Weighted cluster bounds for the extended Hubbard model on the zigzag ladder at n = 1

Spin-½ electrons move on an infinite one-dimensional lattice. The bonds are of two types:
  α (first neighbours): j–(j+1), with t = 1, V = 1
  β (second neighbours): j–(j+2), with t = −0.5, V = 0.5
Each site has four bonds.

  H = Σ_bonds [−t T_ij + V q_i q_j] + Σ_sites (U/2) q_i²,

with T_ij = Σ_σ (c†_iσ c_jσ + h.c.) and q_i = n_i − 1. Here U = 2. There is n = 1 electron per site, and e is the ground-state energy per site. How well do clusters of 2 to 8 sites bound e from below?

Bounds are rounded outwards (lower ones down, upper ones up), and levels are rounded down unless marked “about”. Unless stated otherwise, gaps and percentages come from the printed numbers.

Single bonds. Sharing each site's terms equally among its bonds writes H as a sum of two-site operators h.
  α, 1 per cell: h = −T_12 + q_1 q_2 + 0.25(q_1² + q_2²). Its covalent and even ionic singlets form [[0, −2], [−2, −0.5]]. With N = 0 to 4 electrons the lowest levels are 1.5, −0.75, −0.25 − 0.25√65 ≥ −2.2656, −0.75 and 1.5.
  β, 1 per cell: h = 0.5 T_12 + 0.5 q_1 q_2 + 0.25(q_1² + q_2²). Its covalent and even ionic singlets form [[0, 1], [1, 0]]. The levels are 1, −0.25, −1, −0.25 and 1.
The minima add, so e ≥ −2.2656 − 1 = −3.2656.

Upper bounds come from trial states. Uncorrelated sites, filled at random so as to minimize just the on-site terms, have energy 0. A Hartree–Fock state in a doubled cell (local spins up to 0.11, hardly any net spin) gives e ≤ −0.9803. Matrix-product states of bond dimension 16, 40 and 100 give e ≤ −1.0056, −1.0103 and −1.0110. A gap is the distance from a lower bound to −1.0110, relative to the energy 1.0110 gained over the uncorrelated sites.

Anderson's clusters. Averaging a ground state over the lattice's symmetries keeps its energy and gives equivalent terms equal means. So if a cluster operator h has the same total coefficient, for each type of term, as one cell of H − μ Σ q_i, then e = ⟨h⟩, which is at least the lowest level λ of h over all sectors of particle number and Sᶻ. Each bound has its own best μ, and a cluster's means refer to a mixture of the lowest states of h with the right density. The table gives the lower bound on e when each total is shared equally, and when the shares are optimized.
row | sites | shape | bonds | largest sector | equal weights | optimized | gap | seconds
(a) | 0 1 2 | triangle | 2α 1β | 9 | −1.3921 | −1.3921 | 38% | <0.1
(b) | 0 1 2 3 | two triangles | 3α 2β | 36 | −1.3835 | −1.1843 | 17% | 0.1
(c) | 0 1 2 3 4 | three triangles | 4α 3β | 100 | −1.2139 | −1.0936 | 8.2% | 0.3
(d) | 0 1 2 3 4 5 | four triangles | 5α 4β | 400 | −1.2080 | −1.0846 | 7.3% | 0.6
(e) | 0 1 2 3 4 5 6 | five triangles | 6α 5β | 1225 | −1.1475 | −1.0545 | 4.3% | 2
(f) | 0 1 2 3 4 5 6 7 | six triangles | 7α 6β | 4900 | −1.1491 | −1.0510 | 4.0% | 14
With equal weights (f) loses to some smaller cluster. Optimized, (c) with 5 sites beats every equal-weight row.

Number the sites as listed, from 1. Row (b) has bonds α 12 23 34, β 13 24. Its optimized weights, at μ = −1.5, round to
  h = −0.49(T_12 + T_34)/2 − 0.51 T_23 + 0.5(T_13 + T_24)/2 + 0.09(q_1² + q_4²)/2 + 0.91(q_2² + q_3²)/2 + 0.56(q_1 q_2 + q_3 q_4)/2 + 0.44 q_2 q_3 + 0.5(q_1 q_3 + q_2 q_4)/2 + 0.29(q_1 + q_4)/2 + 1.21(q_2 + q_3)/2.
With 0, 1, 2, … electrons the lowest levels are about 1.00, −0.33, −1.02, −1.161, −1.188, −1.188, −0.74, 1.33, 4.00. The proved minimum gives e ≥ −1.1880. A separate certificate, not shown, has less rounded coefficients, and its own minimum over all particle numbers gives −1.1843.

Row (c) has bonds α 12 23 34 45, β 13 24 35. Its optimized weights, at μ = −1.12, round to
  h = −0.35(T_12 + T_45)/2 − 0.65(T_23 + T_34)/2 + 0.26(T_13 + T_35)/2 + 0.24 T_24 + 0.55(q_2² + q_4²)/2 + 0.45 q_3² + 0.14(q_1 q_2 + q_4 q_5)/2 + 0.86(q_2 q_3 + q_3 q_4)/2 + 0.23(q_1 q_3 + q_3 q_5)/2 + 0.27 q_2 q_4 + 0.11(q_1 + q_5)/2 + 0.56(q_2 + q_4)/2 + 0.45 q_3.
The levels are about 1.38, 0.03, −0.67, −0.98, −1.096, −1.093, −1.094, −0.84, −0.42, 1.31, 3.62. The proved minimum gives e ≥ −1.0957. A separate certificate with less rounded coefficients gives −1.0936.

Row (d) has bonds α 12 23 34 45 56, β 13 24 35 46. Its optimized weights, at μ = −0.97, round to
  h = −0.17(T_12 + T_56)/2 − 0.5(T_23 + T_45)/2 − 0.33 T_34 + 0.2(T_13 + T_46)/2 + 0.3(T_24 + T_35)/2 + 0.04(q_1² + q_6²)/2 + 0.31(q_2² + q_5²)/2 + 0.65(q_3² + q_4²)/2 + 0.13(q_1 q_2 + q_5 q_6)/2 + 0.5(q_2 q_3 + q_4 q_5)/2 + 0.37 q_3 q_4 + 0.16(q_1 q_3 + q_4 q_6)/2 + 0.34(q_2 q_4 + q_3 q_5)/2 + 0.03(q_1 + q_6)/2 + 0.35(q_2 + q_5)/2 + 0.59(q_3 + q_4)/2.
The levels are about 1.53, 0.28, −0.50, −0.83, −1.01, −1.057, −1.085, −1.070, −1.03, −0.61, −0.05, 1.50, 3.47. The proved minimum gives e ≥ −1.0848. A separate certificate with less rounded coefficients gives −1.0846.

Row (e) has bonds α 12 23 34 45 56 67, β 13 24 35 46 57. In its certificate, at μ = −1.06, h is the sum over rows of the coefficient times the average of the operators.
operators | equal share | mean at equal shares (uncertified) | optimized coefficient, rounded
T_ij on α bonds, total −1:
  T_12, T_67 | 1/3 | 1.51 | −0.16
  T_23, T_56 | 1/3 | 1.14 | −0.35
  T_34, T_45 | 1/3 | 1.26 | −0.49
T_ij on β bonds, total 0.5:
  T_13, T_57 | 2/5 | −0.08 | 0.09
  T_24, T_46 | 2/5 | −0.12 | 0.25
  T_35 | 1/5 | −0.04 | 0.16
q_i², total 1:
  q_1², q_7² | 2/7 | 0.39 | −0.01
  q_2², q_6² | 2/7 | 0.46 | 0.25
  q_3², q_5² | 2/7 | 0.42 | 0.47
  q_4² | 1/7 | 0.44 | 0.29
q_i q_j on α bonds, total 1:
  q_1 q_2, q_6 q_7 | 1/3 | −0.29 | 0.05
  q_2 q_3, q_5 q_6 | 1/3 | −0.15 | 0.37
  q_3 q_4, q_4 q_5 | 1/3 | −0.19 | 0.58
q_i q_j on β bonds, total 0.5:
  q_1 q_3, q_5 q_7 | 2/5 | −0.04 | 0.07
  q_2 q_4, q_4 q_6 | 2/5 | −0.02 | 0.27
  q_3 q_5 | 1/5 | −0.02 | 0.16
q_i, total 1.06:
  q_1, q_7 | 2/7 | −0.19 | 0.04
  q_2, q_6 | 2/7 | 0.14 | 0.22
  q_3, q_5 | 2/7 | 0.07 | 0.49
  q_4 | 1/7 | −0.01 | 0.31
The levels are about 1.44, 0.39, −0.26, −0.67, −0.90, −1.00, −1.055, −1.055, −1.052, −0.96, −0.80, −0.31, 0.34, 1.77, 3.56. The proved minimum gives e ≥ −1.0550. A separate certificate with less rounded coefficients gives −1.0545. Equal weights let ⟨T_12⟩ exceed ⟨T_23⟩ by 0.37, and the optimum brings both to about 1.27.

Reweighting (e) gains 0.0930, or 68% of its gap at equal weights. By the unrounded bounds of separate runs, reweighting only q_i gives 18% of that gain, only q_i q_j gives 16%, only T_ij gives 13% and only q_i² gives 8%. Reweighting all but q_i gives 59%, all but q_i q_j gives 91%, all but T_ij gives 79% and all but q_i² gives 56%.

The gap 0.0435 of (e) splits among the terms of H by the difference of their uncertified means:
term | coefficient per site | mean in the bound | in the best trial state | part of the gap
T_ij on α bonds | −1 | 1.2719 | 1.2369 | 0.0350
T_ij on β bonds | 0.5 | −0.0136 | −0.0060 | 0.0038
q_i² | 1 | 0.4235 | 0.4168 | −0.0067
q_i q_j on α bonds | 1 | −0.1933 | −0.1839 | 0.0094
q_i q_j on β bonds | 0.5 | −0.0117 | −0.0081 | 0.0018
These approximate parts add up to 0.0433.

Result: −1.0510 ≤ e ≤ −1.0110, a gap of 4.0%. The lower bound comes from row (f), by a separate certificate that is not shown. The best mean-field energy found, −0.9803, is too high by 0.0307 to 0.0707.